Ground state of 5 logarithmic charges on the interval (−1, 3) beside 3 fixed charges

5 classical unit charges move on the interval (−1, 3), with the pair energy −ln|x − x′|. Each also has the energy U(x) = −ln|x + 1| − 3 ln|x| − 2 ln|x − 3|, from a charge 1 fixed at −1, a charge 3 fixed at 0 and a charge 2 fixed at 3. Find the lowest energy E₀, and how many charges lie on each side of 0.

Bounds, including the cost of any other n, are rounded outwards (lower ones down, upper ones up). Gaps come from the printed bounds.

With the order fixed, and the number n of charges left of 0, every term is convex, so the energy lies above its tangent plane and a stationary point is that sector's minimum. Following Stieltjes, let y = Π(x − x_i). The force on x_i from the other mobile charges is y″/(2y′), and must equal U′ = −1/(x + 1) − 3/x − 2/(x − 3). So (x³ − 2x² − 3x)y″ + (12x² − 14x − 18)y′ vanishes at all 5 zeros of y, and is a multiple of y. The leading power fixes the factor as 80x + λ, with λ still free.

Moving 80xy to the left leaves a tridiagonal eigenvalue problem for λ:
1 ↦ −80x
x ↦ −68x² − 14x − 18
x² ↦ −54x³ − 32x² − 42x
x³ ↦ −38x⁴ − 54x³ − 72x²
x⁴ ↦ −20x⁵ − 80x⁴ − 108x³
x⁵ ↦ −110x⁵ − 150x⁴
The leading minors of λ minus this matrix, by the three-term recursion, are
λ
λ² + 14λ − 1440
λ³ + 46λ² − 3848λ − 46080
λ⁴ + 100λ³ − 5252λ² − 308304λ + 3110400
λ⁵ + 180λ⁴ − 1356λ³ − 917248λ² − 5761728λ + 437944320
λ⁶ + 290λ⁵ + 15444λ⁴ − 1366408λ³ − 90903008λ² + 729066240λ + 38842675200

The last has 6 real roots. Each gives a y with a different n, as isolating its zeros in interval arithmetic shows, so every sector is covered. Σx and E use the unrounded zeros.
λ | Σx | zeros | n | E, at least
−173.703 | −3.185 | −0.949, −0.833, −0.668, −0.471, −0.265 | 5 | 14.1206
−116.82 | −0.341 | −0.936, −0.792, −0.587, −0.347, 2.32 | 4 | 0.9484
−65.962 | 2.202 | −0.917, −0.731, −0.464, 1.822, 2.491 | 3 | −7.7772
−20.179 | 4.491 | −0.887, −0.627, 1.375, 2.049, 2.58 | 2 | −12.4992
22.366 | 6.618 | −0.826, 0.999, 1.625, 2.183, 2.637 | 1 | −13.440651
64.297 | 8.715 | 0.712, 1.254, 1.79, 2.279, 2.679 | 0 | −10.5194
Each sector attains its E, so −13.440651 ≤ E₀ ≤ −13.440650, with n = 1. Any other n costs at least 0.94 more. For n = 1, y ≈ x⁵ − 6.618x⁴ + 13.88x³ − 6.394x² − 9.586x + 7.714.

Cluster bounds, for comparison. Averaging over all subsets of m charges, E is 20/(m(m − 1)) times the mean energy of a subset in the weaker field tU, with t = (m − 1)/4. The same equation gives a subset's minimum. The last column is the gap per pair, relative to the unit coupling.
m | t | best positions | minimum | factor | lower bound | gap
2 | 1/4 | −0.817, 2.306 | −1.975302 | 10 | −19.754 | 63%
3 | 1/2 | −0.823, 1.487, 2.506 | −5.00660 | 10/3 | −16.689 | 32%
4 | 3/4 | −0.825, 1.165, 1.958, 2.59 | −8.85837 | 5/3 | −14.764 | 13%